Bose–Hubbard model on the honeycomb lattice with second neighbours at filling 3/2

Each site of the infinite honeycomb lattice with second neighbours (short bonds to first and long bonds to second neighbours) holds any number of bosons, n = b†b. A site has 3 short bonds and 6 long bonds.
H = −Σ_short K_ij − ¼ Σ_long K_ij + Σ u_i, with K_ij = b_i†b_j + h.c. and u = 10n(n − 1).
Bound e, the lowest energy per site at mean density ⟨n⟩ = 3/2.

Bounds and percentage ranges are rounded outwards (lower ends down, upper ends up). Gaps and other percentages come from the printed numbers.

Anderson's bound writes H as a sum of overlapping cluster Hamiltonians h, each at least its lowest level. A chemical potential handles the density: replacing u by v = u − 13.3n shifts e by −19.95. Each h conserves N = Σ n, so small N can be diagonalized (levels at or near the minimum are rounded down, to certified floors). For the tail of large N, h is bounded by a sum of one-site floors, since ±K_ij ≤ n_i + n_j.
A short bond has h = −K₁₂ + (2/9)(v₁ + v₂). On |2, 1⟩, |3, 0⟩ (symmetrized) it is [−289/45, −√3; −√3, 67/15]. For N = 0…4 the lowest levels are 0, −3.956, −6.679, −6.6911, −4.874. For whole n the floor is (20/9)n² − (278/45)n ≥ 5n − 203/15 on each end, so h ≥ 5N − 406/15, which is at least −2.0667 from N = 5 on.
A long bond has 1/4 times the h of a short bond.
So e ≥ 19.95 + 3/2 × (−6.6911) + 3 × (−1.6728) ≥ 4.894.

For the star of bonds around a site, let h be 0.47u − 8.33n at the centre, plus the mean of 0.27u − 4.44n − 1.5K over its 3 short neighbours, plus the mean of 0.26u − 4.72n − 0.75K over its 6 long neighbours. For N = 0…17 the lowest levels are 0, −8.45, −10.502, −12.26, −13.731, −14.765, −15.693, −16.561, −17.378, −18.144, −18.846, −19.425, −19.746, −19.908, −19.9735, −19.963, −19.883, −19.728, and none is below −19.479 from there to N = 24. For whole n the floor is 4.7n² − 15.28n ≥ 0.82n − 13.4 on the centre, 0.9n² − 2.88n ≥ 0.82n − 3.8 on each of 3 tips and (13/30)n² − 1.345n ≥ 0.82n − 779/300 on each of 6 tips, so h ≥ 0.82N − 40.38, which is at least −19.88 from N = 25 on. The stars add up to H with u replaced by u − 17.49n, so e ≥ 26.235 − 19.9735 ≥ 6.261.

Trial states bound e from above. The best Gutzwiller product of one-site states that was found has probabilities P(0), P(1), … ≈ 0.016, 0.500, 0.453, 0.031, <0.001, … with |⟨b⟩| = 0.97. From its unrounded amplitudes, on-site energy 10.949 and hopping −4.258 give e ≤ 6.691. Products of clusters of 2 sites, holding 1/3 of the short bonds, give 6.653. Those of 3 sites, holding 4/9 of the short bonds and 1/9 of the long bonds, give 6.635. Those of 4 sites, holding 1/2 of the short bonds and 1/4 of the long bonds, give 6.623.

In the table, a cluster's bonds first have equal weights within a class, each with its share of its ends. Then each u, n and bond gets its own weight. The chemical potential is optimized for every entry. Sectors up to the listed N are certified one by one, on symmetric states, which hold the lowest level by Perron–Frobenius. A 4-clique is four mutually bonded sites. An asterisk means that the tail's floor is reached, so a higher N could do better. Gaps from the reweighted bounds to 6.623 are relative to T = 4.31, the size of the hopping energy in the cluster product.
clusters | sites | N ≤ | states in the largest sector | e ≥ (equal) | e ≥ (reweighted) | gap | seconds
bonds | 2, 2 | 24 | 13 | 4.895 | 4.895 | 40% | 0.1
triangles | 3, 3, 3 | 8 | 25 | 5.778 | 5.812 | 19% | 0.2
4-cliques | 4 | 10 | 67 | 5.895 | 5.897 | 17% | 0.1
stars | 10 | 24 | 83762 | 6.090* | 6.273* | 8.1% | 100

For the stars, leaving the weights of n or of u unoptimized gives 6.173 or 6.119. With all weights free, also making equivalent sites agree on every P(n) up to n = 5 gives 6.293. Thus 6.293 ≤ e ≤ 6.623, and the Gutzwiller bound is too high by 1.5% to 9.3% of T.

With the hopping scaled by s, using reweighted 4-cliques:
s | e ≥ | Gutzwiller e ≤ | its largest |⟨b⟩|
1/4 | 9.162 | 9.372 | 0.79
1/2 | 8.178 | 8.605 | 0.86
3/4 | 7.082 | 7.705 | 0.92
5/4 | 4.641 | 5.582 | 1.01
3/2 | 3.327 | 4.395 | 1.04
2 | 0.566 | 1.842 | 1.09
As e is concave in s, the true hopping energy at s = 1 is at least (0.566 − 6.623)/1 = −6.057 and at most (6.623 − 9.162)/0.75 < −3.385.